Building Bazley's bound for ¹A′, ³A′ and ³A″ in HeH₃³⁺ (triangle with a tail, R = 1.5 bohr)

Two electrons move in the continuum around fixed nuclei: He, H(1) and H(2) form an equilateral triangle of side R, and H(3) is a distance R beyond H(2), on the line from the triangle's centre, where R = 1.5. In atomic units Ĥ = h₁ + h₂ + 1/r₁₂, with h = −∇²/2 − 2/r_He − 1/r_H(1) − 1/r_H(2) − 1/r_H(3). Energies omit the nuclear repulsion, 2·1/1.5 + 2·2/1.5 + 1/2.898 + 2/2.898 ≈ 5.035. The point group is Cs, with He at (1.02, 0, 0), H(1) at (0.13, 1.21, 0), H(2) at (−0.48, −0.16, 0) and H(3) at (−1.69, −1.05, 0). In each of the sectors ¹A′ (totally symmetric), ³A′ and ³A″ (transforming like z), the levels are E₀ ≤ E₁ ≤ …, with each multiplet counted once. Which configurations carry the lower bound on E₀?

Bounds are rounded outwards (lower ones down, upper ones up). Gaps and percentages come from the printed numbers.

The states of h below −0.96 are counted by the eigenvalues above 1 of its Birman–Schwinger kernel. Expanding that in 1540 Sturmians, with a bound on the rest, shows that eigenvalue number 14 is at most 0.97, so there are only 13: 9×a′ + 4×a″. Gaussian orbitals |i⟩ approximate those, and 6×a′ + 3×a″ more, marked °, allow for correlation. Bounds on their residuals prove h ≥ Σ eᵢ|i⟩⟨i| − 0.96(1 − P), where P projects on all 22. These are the main ones used below, with their radius about the centre of charge, their mean inverse distance from each kind of centre (which shows where they sit) and their e:

orbital | √⟨r²⟩ | ⟨1/r_He⟩ | ⟨1/r_H(1)⟩ | ⟨1/r_H(2)⟩ | ⟨1/r_H(3)⟩ | e
1a′ | 1.17 | 1.83 | 0.77 | 0.82 | 0.38 | −3.789
2a′ | 1.42 | 0.90 | 0.68 | 1.16 | 0.67 | −2.656
3a′ | 1.69 | 0.67 | 1.10 | 0.69 | 0.52 | −2.255
1a″ | 1.84 | 0.65 | 0.57 | 0.62 | 0.39 | −1.860
4a′ | 2.3 | 0.53 | 0.48 | 0.69 | 0.87 | −1.728
5a′ | 2.5 | 0.63 | 0.42 | 0.48 | 0.43 | −1.497
2a″ | 2.6 | 0.45 | 0.40 | 0.48 | 0.46 | −1.263
7a′ | 2.8 | 0.51 | 0.49 | 0.52 | 0.35 | −1.259
4a″ | 3.8 | 0.36 | 0.33 | 0.36 | 0.27 | −0.986
10a′° | 2.6 | 0.52 | 0.50 | 0.80 | 0.92 | −0.849
12a′° | 2.5 | 0.91 | 0.56 | 0.65 | 0.57 | −0.698
5a″° | 2.5 | 0.70 | 0.50 | 0.64 | 0.42 | −0.560
15a′° | 2.4 | 1.43 | 0.66 | 0.68 | 0.43 | −0.373
7a″° | 2.9 | 0.68 | 0.52 | 0.65 | 0.36 | −0.346

Without repulsion a configuration has its bare energy, the sum of its e. A state with an electron outside P is only known to lie above −3.789 − 0.96 = −4.749, a ceiling on every bound from these orbitals. Bazley's projection restores part of the repulsion: by Cauchy–Schwarz, 1/r₁₂ is at least the operator that is (Q r₁₂ Q)⁻¹ on a set Q of configurations and 0 elsewhere, so that replacement lowers every level. A bound is set either by an eigenvalue of the matrix inside Q or by something left outside. Q starts from the lowest configuration. Each later step adds the lowest one outside if that holds the bound down, and otherwise the one that gains most at that step. The first few give a certificate: with their bare energies D on a diagonal and a rounded matrix M ≥ Q r₁₂ Q, completing squares in D + M⁻¹ − x leaves as many negative ones as there are eigenvalues below x. That is done with the exact M⁻¹ and shown rounded, without terms under 0.0005, and rounding M and x can leave it a little below the table's row for the same configurations. The conclusions use each table's last row, and not these short certificates.

¹A′ has 15·16/2 (a′⊗a′) + 7·8/2 (a″⊗a″) = 148 configurations. From above, 256 correlated Gaussians give −6.5587, which leaves 1.0193 to recover from bare (1a′)².

added to Q | its bare energy | bound set by | E₀ ≥ | recovered
(1a′)² | −3.789 − 3.789 = −7.578 | Q's matrix | −6.719 | 84.3%
1a′ 5a′ | −3.789 − 1.497 = −5.286 | Q's matrix | −6.707 | 85.5%
(2a′)² | −2.656 − 2.656 = −5.312 | Q's matrix | −6.695 | 86.6%
1a′ 2a′ | −3.789 − 2.656 = −6.445 | Q's matrix | −6.686 | 87.5%
1a′ 12a′° | −3.789 − 0.698 = −4.487 | Q's matrix | −6.679 | 88.2%
1a′ 15a′° | −3.789 − 0.373 = −4.162 | Q's matrix | −6.674 | 88.7%
(3a′)² | −2.255 − 2.255 = −4.510 | Q's matrix | −6.670 | 89.1%
all 148 |  | Q's matrix | −6.614 | 94.6%

For the first three, with x = −6.697:

rows of M | rows of M⁻¹, to four decimals | diagonal of D + M⁻¹ − x
1.165  −0.228  −0.188 | 0.8913  0.0876  0.0980 | 0.0103
−0.228  2.388  −0.061 | 0.0876  0.4277  0.0241 | 1.8387
−0.188  −0.061  1.765 | 0.0980  0.0241  0.5778 | 1.9628

The quadratic form is about 1.963(v₃ + 0.050v₁ + 0.012v₂)² + 1.838(v₂ + 0.047v₁)² + 0.0014v₁². Outside Q nothing is below 1a′ 2a′ at −6.445, so E₀ ≥ −6.697, against the table's −6.695.

³A′ has 15·14/2 (a′⊗a′) + 7·6/2 (a″⊗a″) = 126 configurations. From above, 256 correlated Gaussians give −5.8907, which leaves 0.5543 to recover from bare 1a′ 2a′.

added to Q | its bare energy | bound set by | E₀ ≥ | recovered
1a′ 2a′ | −3.789 − 2.656 = −6.445 | 1a′ 3a′ | −6.044 | 72.3%
1a′ 3a′ | −3.789 − 2.255 = −6.044 | Q's matrix | −5.941 | 90.9%
2a′ 4a′ | −2.656 − 1.728 = −4.384 | Q's matrix | −5.934 | 92.2%
1a′ 4a′ | −3.789 − 1.728 = −5.517 | Q's matrix | −5.927 | 93.5%
2a′ 10a′° | −2.656 − 0.849 = −3.505 | Q's matrix | −5.925 | 93.8%
1a′ 7a′ | −3.789 − 1.259 = −5.048 | Q's matrix | −5.923 | 94.2%
1a′ 15a′° | −3.789 − 0.373 = −4.162 | Q's matrix | −5.921 | 94.5%
all 126 |  | Q's matrix | −5.901 | 98.1%

For the first three, with x = −5.935:

rows of M | rows of M⁻¹, to four decimals | diagonal of D + M⁻¹ − x
1.982  −0.136  −0.302 | 0.5157  0.0306  0.0593 | 0.0057
−0.136  2.005  0.148 | 0.0306  0.5027  −0.0256 | 0.3937
−0.302  0.148  2.548 | 0.0593  −0.0256  0.4010 | 1.9520

The quadratic form is about 1.952(v₃ + 0.030v₁ − 0.013v₂)² + 0.393(v₂ + 0.080v₁)² + 0.0014v₁². Outside Q nothing is below 1a′ 4a′ at −5.517, so E₀ ≥ −5.935, against the table's −5.934.

³A″ has 15·7 (a′⊗a″) = 105 configurations. From above, 256 correlated Gaussians give −5.1080, which leaves 0.5410 to recover from bare 1a′ 1a″.

added to Q | its bare energy | bound set by | E₀ ≥ | recovered
1a′ 1a″ | −3.789 − 1.860 = −5.649 | Q's matrix | −5.157 | 90.9%
1a′ 4a″ | −3.789 − 0.986 = −4.775 | Q's matrix | −5.149 | 92.4%
1a′ 7a″° | −3.789 − 0.346 = −4.135 | Q's matrix | −5.144 | 93.3%
1a″ 5a′ | −1.860 − 1.497 = −3.357 | Q's matrix | −5.140 | 94.1%
2a′ 2a″ | −2.656 − 1.263 = −3.919 | Q's matrix | −5.138 | 94.5%
2a′ 5a″° | −2.656 − 0.560 = −3.216 | Q's matrix | −5.136 | 94.8%
1a″ 4a′ | −1.860 − 1.728 = −3.588 | Q's matrix | −5.135 | 95.0%
all 105 |  | Q's matrix | −5.118 | 98.2%

For the first three, with x = −5.147:

rows of M | rows of M⁻¹, to four decimals | diagonal of D + M⁻¹ − x
2.04  −0.43  −0.22 | 0.5150  0.0803  0.0734 | 0.0130
−0.43  3.61  −0.93 | 0.0803  0.3181  0.1225 | 0.6901
−0.22  −0.93  2.56 | 0.0734  0.1225  0.4414 | 1.4534

The quadratic form is about 1.453(v₃ + 0.051v₁ + 0.084v₂)² + 0.680(v₂ + 0.109v₁)² + 0.0013v₁². Outside Q nothing is below 1a′ 2a″ at −5.052, so E₀ ≥ −5.147, against the table's −5.144.

Taking out of the full Q every configuration with an orbital of one symmetry lowers the bounds by:

orbitals | ¹A′ | ³A′ | ³A″
a′ | 0.964 (to bare (1a′)²) | 0.544 (to bare 1a′ 2a′) | 0.531 (to bare 1a′ 1a″)
a″ | 0.011 | 0.001 | 0.531 (to bare 1a′ 1a″)

The full bounds took 18 s. In the vector that attains each (uncertified), the slack comes from the projected repulsion and from replacing h by e. Those two parts reach from the unrounded bound up to that vector's own true energy, and so need not add up to the gap to the Gaussians' upper bound. That gap is also given relative to the ionization energy (the ion's ground energy, from a separate trial function, less this level's upper bound: −3.788 + 6.558 = 2.770 for ¹A′, −3.788 + 5.890 = 2.102 for ³A′, −3.788 + 5.108 = 1.320 for ³A″).

sector | leading weights | true − projected repulsion | ⟨h₁ + h₂⟩ − bare | gap
¹A′ | (1a′)² 0.946, 1a′ 2a′ 0.036, 1a′ 5a′ 0.0045 | 0.9399 − 0.8790 = 0.0609 | 0.0053 | 0.0553 (2.0%)
³A′ | 1a′ 2a′ 0.974, 1a′ 4a′ 0.011, 1a′ 3a′ 0.0088 | 0.5262 − 0.5198 = 0.0064 | 0.0038 | 0.0103 (0.49%)
³A″ | 1a′ 1a″ 0.965, 1a′ 4a″ 0.015, 1a′ 2a″ 0.013 | 0.5078 − 0.5000 = 0.0078 | 0.0037 | 0.0100 (0.76%)